Building the Kantorovich potential of four atoms on 12 sites of a body-centred cubic lattice

A finite lattice model has four atoms, at most one per site. With coordinates in units of 1/√3, the sites are A (2,2,0), B (1,1,1), C (3,1,1), D (1,3,1), E (0,0,2), F (2,0,2), G (0,2,2), H (2,2,2), J (0,4,2), K (1,1,3), L (3,1,3), M (1,3,3). The soft-core pair energy 200/(1 + r⁶/27) is rounded to w = 193, 184, 117, 71, 59, 30, 19, 17 at squared distances r² = 1, 4/3, 8/3, 11/3, 4, 16/3, 19/3, 20/3. The mean occupations are ρ = A 0.75, B 0.35, C 0.85, D 0.3, E 0.15, F 0.3, G 0.2, H 0.35, J 0.15, K 0.2, L 0.25, M 0.15. A plan is a mixture of configurations (lists of occupied sites) with these means, and V is the least mean repulsion of any plan. No quantum state with these occupations has less.

The pair energies are
    B   C   D   E   F   G   H   J   K   L   M
A 193 193 193  59 117 117 184  59  71  71  71
B     184 184 193 193 193 193  71 184 117 117
C         117  71 193  71 193  19 117 184  59
D              71  71 193 193 193 117  59 184
E                 184 184 117  30 193  71  71
F                     117 184  17 193 193  71
G                         184 184 193  71 193
H                             117 193 193 193
J                                  71  19 193
K                                     184 184
L                                         117

Given any potential u on the sites, call a configuration's repulsion minus its sum of u its net energy. If c is the lowest of the 495 net energies, averaging gives V ≥ c + Σ u_i ρ_i. Start from the Hartree potential Σ_{j≠i} w_ij ρ_j, rounded: u = A 473, B 644, C 476, D 541, E 398, F 556, G 514, H 670, J 278, K 529, L 476, M 433. The lowest is BDFL, with c = 817 − 644 − 541 − 556 − 476 = −1400, so V ≥ −1400 + 2042.3 = 642.3.

If every lowest configuration has at most k atoms in a set S, but ρ(S) > k, raising u on S by δ gains δ(ρ(S) − k), until a fuller configuration ties. Each step scans many sets for an S with a large gain. It lists the configurations that are lowest, then one that ties with them soonest and its present net energy.
1. S = C has ρ = 0.85 but gets none from BDFL. CDFG has 1 there, at 762 − 476 − 541 − 556 − 514 = −1325, so δ = 75. Now u = (473, 644, 551, 541, 398, 556, 514, 670, 278, 529, 476, 433), c = −1400, V ≥ 706.05.
2. S = AC has ρ = 1.6 but gets at most 1 from BDFL, CDFG. ACEM has 2 there, at 524 − 473 − 551 − 398 − 433 = −1331, so δ = 69. Now u = (542, 644, 620, 541, 398, 556, 514, 670, 278, 529, 476, 433), c = −1469, V ≥ 747.45.
3. S = ABFHKL has ρ = 2.2 but gets 1 from ACEM, CDFG. ACFM has 2 there, at 704 − 542 − 620 − 556 − 433 = −1447, so δ = 22. Now u = (564, 666, 620, 541, 398, 578, 514, 692, 278, 551, 498, 433), c = −1491, V ≥ 773.85.
4. S = ABH has ρ = 1.45 but gets at most 1 from ACEM, ACFM, CDFG. ABGL has 2 there, at 762 − 564 − 666 − 514 − 498 = −1480, so δ = 11. Now u = (575, 677, 620, 541, 398, 578, 514, 703, 278, 551, 498, 433), c = −1502, V ≥ 778.8.
5. S = ABCD has ρ = 2.25 but gets 2 from ABGL, ABHL, ACEM, ACFM. BCDL has 3 there, at 845 − 677 − 620 − 541 − 498 = −1491, so δ = 11. Now u = (586, 688, 631, 552, 398, 578, 514, 703, 278, 551, 498, 433), c = −1524, V ≥ 781.55.
6. S = ADJK has ρ = 1.4 but gets 1 from ABGL, ABHL, ACEM, ACFM, BCDL. ABJL has 2 there, at 530 − 586 − 688 − 278 − 498 = −1520, so δ = 4. Now u = (590, 688, 631, 556, 398, 578, 514, 703, 282, 555, 498, 433), c = −1528, V ≥ 783.15.
7. S = ABCDFGH has ρ = 3.1 but gets at most 3 from ABGL, ABHL, ABJL, ACEM, ACFM, ACGK, ACHK, ACJK, BCDL. BCGH has 4 there, at 1018 − 688 − 631 − 514 − 703 = −1518, so δ = 10. Now u = (600, 698, 641, 566, 398, 588, 524, 713, 282, 555, 498, 433), c = −1558, V ≥ 784.15.
8. S = ADJ has ρ = 1.2 but gets at most 1 from ABGL, ABHL, ACFM, ACGK, ACHK, BCDL, BCGH. ACDK has 2 there, at 808 − 600 − 641 − 566 − 555 = −1554, so δ = 4. Now u = (604, 698, 641, 570, 398, 588, 524, 713, 286, 555, 498, 433), c = −1562, V ≥ 784.95.
9. S = ABCDEFGHJ has ρ = 3.4 but gets 3 from ABGL, ABHL, ACDK, ACFM, ACGK, ACHK, BCDL. BCHJ has 4 there, at 777 − 698 − 641 − 713 − 286 = −1561, so δ = 1. Now u = (605, 699, 642, 571, 399, 589, 525, 714, 287, 555, 498, 433), c = −1565, V ≥ 785.35.
10. S = AEJ has ρ = 1.05 but gets at most 1 from ABGL, ABHL, ACDK, ACFM, ACGK, ACHK, BCDL, BCHJ, CDFG, CDFH. ABJL has 2 there, at 530 − 605 − 699 − 287 − 498 = −1559, so δ = 6. Now u = (611, 699, 642, 571, 405, 589, 525, 714, 293, 555, 498, 433), c = −1571, V ≥ 785.65.
11. S = BCEFKL has ρ = 2.1 but gets 2 from ABGL, ABHL, ABJL, ACDK, ACFM, ACGK, ACHK, ACJK, BCHJ. ABCK has 3 there, at 942 − 611 − 699 − 642 − 555 = −1565, so δ = 6. Now u = (611, 705, 648, 571, 411, 595, 525, 714, 293, 561, 504, 433), c = −1583, V ≥ 786.25.
12. S = ABCDFGH has ρ = 3.1 but gets at most 3 from ABCK, ABGL, ABHL, ABJL, ACDK, ACFM, ACGK, ACHK, ACJK, BCDL, BCHJ. BCDF has 4 there, at 942 − 705 − 648 − 571 − 595 = −1577, so δ = 6. Now u = (617, 711, 654, 577, 411, 601, 531, 720, 293, 561, 504, 433), c = −1601, V ≥ 786.85.
13. S = AEJ has ρ = 1.05 but gets at most 1 from ABCK, ABGL, ABHL, ACDK, ACFM, ACGK, ACHK, BCDF, BCDL, BCHJ, CDFG, CDFH. ABJL has 2 there, at 530 − 617 − 711 − 293 − 504 = −1595, so δ = 6. Now u = (623, 711, 654, 577, 417, 601, 531, 720, 299, 561, 504, 433), c = −1607, V ≥ 787.15.
14. S = ABCDFGH has ρ = 3.1 but gets at most 3 from ABCK, ABGL, ABHL, ABJL, ACDK, ACFM, ACGK, ACHK, ACJK, BCHJ. ACFG has 4 there, at 808 − 623 − 654 − 601 − 531 = −1601, so δ = 6. Now u = (629, 717, 660, 583, 417, 607, 537, 726, 299, 561, 504, 433), c = −1625, V ≥ 787.75.
15. S = AEJ has ρ = 1.05 but gets at most 1 from ABCK, ABGL, ABHL, ACDK, ACFG, ACFM, ACGK, ACHK, BCDF, BCHJ, CDFG, CDFH. ABJL has 2 there, at 530 − 629 − 717 − 299 − 504 = −1619, so δ = 6. Now u = (635, 717, 660, 583, 423, 607, 537, 726, 305, 561, 504, 433), c = −1631, V ≥ 788.05.
16. S = CEL has ρ = 1.25 but gets 1 from ABCK, ABGL, ABHL, ABJL, ACDK, ACFG, ACFM, ACGK, ACHK, ACJK, BCHJ. CDEH has 2 there, at 762 − 660 − 583 − 423 − 726 = −1630, so δ = 1. Now u = (635, 717, 661, 583, 424, 607, 537, 726, 305, 561, 505, 433), c = −1632, V ≥ 788.3.
17. S = BCDFL has ρ = 2.05 but gets at most 2 from ABCK, ABGL, ABHL, ABJL, ACDK, ACFG, ACFM, ACGK, ACHK, ACJK, BCHJ, CDEH. BCDF has 4 there, at 942 − 717 − 661 − 583 − 607 = −1626, so δ = 6/2 = 3. Now u = (635, 720, 664, 586, 424, 610, 537, 726, 305, 561, 508, 433), c = −1638, V ≥ 788.45.
18. S = CL has ρ = 1.1 but gets 1 from ABCK, ABGL, ABHL, ABJL, ACDK, ACFG, ACFM, BCDF, BCHJ, CDEH. ACGL has 2 there, at 707 − 635 − 664 − 537 − 508 = −1637, so δ = 1. Now u = (635, 720, 665, 586, 424, 610, 537, 726, 305, 561, 509, 433), c = −1639, V ≥ 788.55.

No set is short now, yet the lowest configurations still can't be mixed into ρ. Maximizing over all potentials at once, a linear program, gives u = (642.5, 721.5, 671, 587.5, 424, 608.5, 532.5, 726, 305, 553.5, 507.5, 428.5), c = −1646.5 and V ≥ 788.85. Its lowest configurations do yield a plan, which attains that bound:
probability | configuration | repulsion | sum of u
0.15 | ACDK | 193 + 193 + 71 + 117 + 117 + 117 = 808 | 2454.5
0.15 | ACFM | 193 + 117 + 71 + 193 + 59 + 71 = 704 | 2350.5
0.1 | ABHL | 193 + 184 + 71 + 193 + 117 + 193 = 951 | 2597.5
0.1 | ACFG | 193 + 117 + 117 + 193 + 71 + 117 = 808 | 2454.5
0.1 | ACGL | 193 + 117 + 71 + 71 + 184 + 71 = 707 | 2353.5
0.1 | BCHJ | 184 + 193 + 71 + 193 + 19 + 117 = 777 | 2423.5
0.1 | CDEH | 117 + 71 + 193 + 71 + 193 + 117 = 762 | 2408.5
0.05 | ABCK | 193 + 193 + 71 + 184 + 184 + 117 = 942 | 2588.5
0.05 | ABJL | 193 + 59 + 71 + 71 + 117 + 19 = 530 | 2176.5
0.05 | ACEH | 193 + 59 + 184 + 71 + 193 + 117 = 817 | 2463.5
0.05 | BCDF | 184 + 184 + 193 + 117 + 193 + 71 = 942 | 2588.5
Hence V = 0.15·808 + 0.15·704 + 0.1·951 + 0.1·808 + 0.1·707 + 0.1·777 + 0.1·762 + 0.05·942 + 0.05·530 + 0.05·817 + 0.05·942 = 788.85, which is 232.09 below the mean field, Σ_{i<j} w_ij ρ_i ρ_j ≈ 1020.94. Relative to that 232.09, the gap was 63% initially, 4.3% after step 4, 1.5% after step 9, 0.47% after step 14 and 0.13% after step 18.

Since c doesn't depend on ρ, the same u is a tangent bound for every other density:
charge moved | tangent bound | exact | an optimal plan
0.1 from B to D | 788.85 − 0.1·134 = 775.45 | 775.9 | 0.2 ACDK + 0.15 ACFM + 0.15 BCHJ + 0.1 ACFG + 0.1 ACGL + 0.1 CDEH + 0.05 ABDL + 0.05 ABHL + 0.05 ACEH + 0.05 ADFL
0.1 from J to L | 788.85 + 0.1·202.5 = 809.1 | 809.55 | 0.2 ACGL + 0.15 ACFM + 0.15 BCDF + 0.1 ABHL + 0.1 ACHK + 0.1 CDEH + 0.05 ABCK + 0.05 ABJL + 0.05 ACDK + 0.05 ACEH
0.15 from J to E | 788.85 + 0.15·119 = 806.7 | 807.15 | 0.2 ABCK + 0.2 CDEH + 0.15 ACFM + 0.1 ACEH + 0.1 ACGL + 0.05 ABGL + 0.05 ABHL + 0.05 ACFG + 0.05 ADFL + 0.05 BCDF
0.3 from A to M | 788.85 − 0.3·214 = 724.65 | 744.35 | 0.2 CDHK + 0.15 ACEM + 0.15 BCHJ + 0.1 ABLM + 0.1 ACFM + 0.1 BCFM + 0.05 ACGL + 0.05 AFGL + 0.05 CDFG + 0.05 CDGL